The number of promoted electrons in 2-aminoaniline from density matrices under an energy cap

2-Aminoaniline, C₆H₈N₂, is the planar ring C(NH₂)–C(NH₂)–CH–CH–CH–CH, numbered 1 to 6 in that order, with N7 on C1 and N8 on C2. The ring atoms lie on a circle in the yz plane, with z pointing from its centre to the middle of C1–C2 and numbers increasing from +z towards +y, and outside bonds are radial (120° angles within substituents). Its bonds, and their symmetric copies, are C1–C2 = 1.43, C2–C3 = 1.40, C3–C4 = 1.40, C4–C5 = 1.39, C1–N7 = 1.39, N–H = 1.01 and C–H = 1.09 Å. Ĥ is the Coulomb Hamiltonian of 10 π electrons (48 more are frozen) in 8 orbitals: π₁² π₂² π₃² π₄² π₅² of Hartree–Fock (RHF) in cc-pVDZ, and the 3 virtual π combinations closest to the STO-3G space. Its rounded integrals define a finite-basis problem, not the continuum one. Energies are in mEh, with totals counted from E(RHF) = −340.774 Eh. The Fock levels are π₁ −542 (22% each on C1 and C2), π₂ −457 (39% each on N7 and N8), π₃ −424 (25% each on C4 and C5), π₄ −301 (32% each on C3 and C6), π₅ −252 (17% each on C1 and C2), π₆ 261 (31% each on C3 and C6), π₇ 276 (25% each on C4 and C5) and π₈ 488 (17% each on C1 and C2). Percentages are uncertified weights of orbitals on atoms and, below, of vectors in excitations i → a of the RHF determinant (only the largest are listed).

ψ is the lowest of 600 ¹A₁ states (in C₂v), and A is the number of promoted electrons, the total occupation of the orbitals that RHF leaves empty. Operators are projected on these states. Enclose ⟨A⟩ in ψ by semidefinite programs over the 580 elements of the one- and two-electron density matrices, given the electron number N, the spin S and an upper bound U on the energy. Bounds are rounded outwards. Widths are taken from the printed bounds; other table entries, intermediate steps and diagnostics use unrounded values.

The one-electron matrix of A has the rounded eigenvalues 0 (×5), 1 (×3). Filling the unrounded ones from either end with 5 pairs gives A₋ = 0 ≤ A ≤ A₊ = 6. Every state has ⟨O†O⟩ ≥ 0 for O ~ aa (D), a†a† (Q) and a†a (G), and ⟨O†O + OO†⟩ ≥ 0 for aaa (T1) and a†aa (T2). For O ~ a†a that keep its spin and spatial symmetry, the eigenstate ψ also obeys 12 Brillouin equations ⟨[Ĥ, O]⟩ = 0 (B) and, being the lowest, stability, ⟨[O†, [Ĥ, O]]⟩ ≥ 0 (St). So ⟨A⟩ lies between the extremes of A over all density matrices that pass these tests and have ⟨Ĥ⟩ ≤ U; no gap is needed. With U = −64.94, from full CI, verified dual solutions give these intervals, whose widths are in units of 0.178, the distance from RHF's 0 to the uncertified true 0.178:
conditions | largest block | seconds | energy ≥ | ⟨A⟩ | width
D and occupations ≤ 2 | 20 | 0.31 | −3413 | [A₋, A₊] | 34
DQ | 20 | 0.60 | −277 | [0.01, 3.37] | 19
DQG | 32 | 1.5 | −76 | [0.07, 0.40] | 1.9
DQG + B | 32 | 1.5 | −76 | [0.07, 0.40] | 1.9
DQG + T1 + T2 | 256 | 67 | −65.33 | [0.153, 0.211] | 0.33
DQG + T1 + T2 + B | 256 | 66 | −65.33 | [0.153, 0.211] | 0.33

B removes under 3% of the DQG width. It cannot raise the energy bound, since the relaxed set is closed under orbital rotations. T1 and T2 take the distance from that bound to U from 11.06 to 0.39, for which a square-root law predicts a width of 0.33×√(0.39/11.06) ≈ 0.062; it is 0.058. Keeping occupations between 0 and 2, DQG + B gives [0.06, 0.44] without D, [0.05, 0.54] without Q and [0.01, 3.31] without G.

On states of this N and S, with the squares O†O sorted by O's spin, the DQG certificates read, with rounded multipliers, A − 0.07 ⪰ 0.00446(U − Ĥ) + squares, whose mean in ψ includes 43% from triplet G, 29% from singlet G and 10% from triplet Q; and 0.40 − A ⪰ 0.00985(U − Ĥ) + squares, whose mean in ψ includes 36% from singlet G, 27% from triplet G and 18% from singlet Q. DQG's extreme one-electron density matrices (uncertified) differ most in:
element | of A | at the minimum | in ψ | at the maximum
π₆ | 1 | 0.031 | 0.074 | 0.165
π₇ | 1 | 0.030 | 0.073 | 0.163
π₅ | 0 | 1.976 | 1.937 | 1.857
π₄ | 0 | 1.975 | 1.937 | 1.857
The minimum has |⟨[Ĥ, O]⟩| = 1.4 for the rotation of π₁ into π₆, and a violated doublet T2 condition, led by a†(π₆) a(π₈) a(π₄). The maximum has |⟨[Ĥ, O]⟩| = 3.4 for the rotation of π₅ into π₆, and a violated doublet T2 condition, led by a†(π₄) a(π₅) a(π₇).

Looser caps give these intervals, beside the extremes over genuine states under the same cap:
cap U | all ¹A₁ states (uncertified) | DQG | DQG + B | DQG + B + St
none | – | [A₋, A₊] | [A₋, A₊] | [A₋, 4.64]
0 (RHF) | [0.00, 0.73] | [A₋, 0.82] | [A₋, 0.82] | [A₋, 0.82]
−61.3 (CISD) | [0.10, 0.28] | [0.06, 0.43] | [0.06, 0.43] | [0.06, 0.43]
−64.94 (full CI) | [0.1733, 0.1824] | [0.07, 0.40] | [0.07, 0.40] | [0.07, 0.40]

With no cap, B and St leave 77% of DQG's interval, and B alone 100%. Every other configuration has A ≥ 1, so the RHF determinant has a weight of at least 0.789 in ψ.